Free energy of the spin-½ Heisenberg antiferromagnet in a field on the square-kagome lattice at T = 4

The infinite square-kagome lattice has sites A to F in each cell (x,y). The bonds are A–B, A–C, A–D, A–F(0,−1), B–C(1,0), B–E, B–F(0,−1), C–D, C–E(−1,0), D–E, D–F, E–F and their translates, where a bare letter means cell 0. Each site has Pauli matrices σ = (X, Y, Z), and H is the sum of σᵢ·σⱼ over bonds and −Zᵢ over sites. Bound f = −T ln tr e^(−H/T) per site.

Bounds are rounded outwards (lower ones down, upper ones up). Gaps and their scale Δ come from the printed numbers, and Δ is rounded up.

Cover the lattice with copies of a tile of N sites. The product of their Gibbs states gives Nf ≤ −T ln tr e^(−H_tile/T) + ⟨cut bonds⟩ (Gibbs–Bogoliubov). For a lower bound, put bonds related by H's symmetries in one class, and divide each coupling in the tile by the share of its class that the tiles keep. H is then the mean of that tiling's symmetric images, and as f is concave in H, Nf is at least the scaled tile's free energy.

The tile 1 = A, 2 = B, 3 = C, 4 = D, 5 = E, 6 = F has these levels, with Sᶻ = ΣZᵢ/2.
total spin 0: the characteristic polynomial has the factor E³ + 12E² + 12E − 96, and the levels are −9.764, −6 − 2√2, −4.447, −6 + 2√2, 2.211
total spin 1: −8.570, −7.289, −5.795, −3.792, −2.978, −0.861, −0.301, 2.511, 3.075
total spin 2: 1 − √13, 0, 3 − √5, 1 + √13, 3 + √5
total spin 3: 8
These are without the field, which adds −2 Sᶻ.
With them unrounded, the trace is e^(2.64) + e^(2.44) + e^(2.32) + e^(2.21) + e^(2.14) + … ≈ 143.14, and the cut bonds add 0.0874, so f ≤ −3.2946. Scaling 1–3, 3–4, 4–6, 5–6 by 2 makes the trace e^(4.27) + e^(3.87) + e^(3.37) + e^(3.06) + e^(3.03) + … ≈ 352.8, so f ≥ −3.9107.

These are the bounds from the most compact tiles found, with times that leave out that search.
N | bonds kept | f ≥ | f ≤ | time
6 | 8 of 12 | −3.9107 | −3.2946 | 0.03 s
12 | 18 of 24 | −3.6469 | −3.3202 | 4 s

Now order the sites by y, then x, then letter. Give each a shield, a few earlier sites, and let h be its bonds to earlier sites plus its field. By strong subadditivity, f is at least the mean over sites of ⟨h⟩ − T[S(site and shield) − S(shield)]. Each term alone is at least −T ln λmax(R), where R is e^(−h/T) traced over the site.
A has the earlier neighbour F(0,−1), and R has eigenvalues 2.152, 2.434. Its shield then grows by B(−1,0), E(−1,0), F(1,−1).
B has the earlier neighbours A, F(0,−1), and R has eigenvalues 2.063, 2.397, 2.690, 2.994. Its shield then grows by F(1,−1), B(−1,0).
C has the earlier neighbours A, E(−1,0), B(−1,0), and R has eigenvalues 2.152 (×2), 2.434 (×2), 2.815, 3.123, 3.445, 3.779. Its shield then grows by B.
D has the earlier neighbours C, A, and R has eigenvalues 2.063, 2.397, 2.690, 2.994. Its shield then grows by B, F(1,−1).
E has the earlier neighbours D, B, and R has eigenvalues 2.063, 2.397, 2.690, 2.994. Its shield then grows by F(1,−1), F(−1,0).
F has the earlier neighbours E, D, and R has eigenvalues 2.063, 2.397, 2.690, 2.994. Its shield then grows by F(−1,0), F(1,−1).
So −(2/3) ln(2.434 × 2.994 × 3.779 × 2.994 × 2.994 × 2.994) gives f ≥ −4.41. The Markov entropy decomposition instead minimizes that mean over density matrices that agree wherever their images under H's symmetries overlap, with shields grown to k sites. Its gap to the best tiling's f ≤ −3.3202 is given relative to Δ = 0.736, the most that the best lower bound lets f lie below −T ln 2.
k | unknown averages | f ≥ | gap/Δ | time
1 | 39 | −3.5521 | 32% | 0.7 s
2 | 45 | −3.5482 | 31% | 0.6 s
3 | 135 | −3.5100 | 26% | 0.7 s
4 | 648 | −3.5078 | 25% | 3 s

These are some uncertified averages in the density matrices that attain those bounds, with a dash where none of them holds the sites.
average | k = 1 | k = 2 | k = 4
⟨XX⟩ on A, B | −0.224 | −0.227 | −0.209
⟨ZZ⟩ on A, B | −0.214 | −0.216 | −0.198
⟨XX⟩ on A, C | −0.213 | −0.210 | −0.206
⟨ZZ⟩ on A, C | −0.202 | −0.199 | −0.195
⟨Z⟩ on A | 0.099 | 0.099 | 0.101
⟨Z⟩ on C | 0.103 | 0.103 | 0.101
⟨ZZ⟩ on A, B(−1,0) | 0.192 | 0.051 | 0.043
⟨ZZ⟩ on F(0,−1), B(−1,0) | – | −0.125 | 0.004
⟨ZZ⟩ on A, E(−1,0) | 0.192 | 0.282 | 0.045

For comparison, the high-temperature series −T ln 2 − (7/2)T⁻¹ + 2T⁻² + (49/12)T⁻³ is no bound. It is set beside the bounds on f here.
T | k = 3 ≥ | tiles ≤ | series
16 | −11.302 | −11.254 | −11.300
8 | −5.951 | −5.855 | −5.943
4 | −3.510 | −3.320 | −3.459
2 | −2.577 | −2.233 | −2.126
1 | −2.304 | −1.857 | 1.890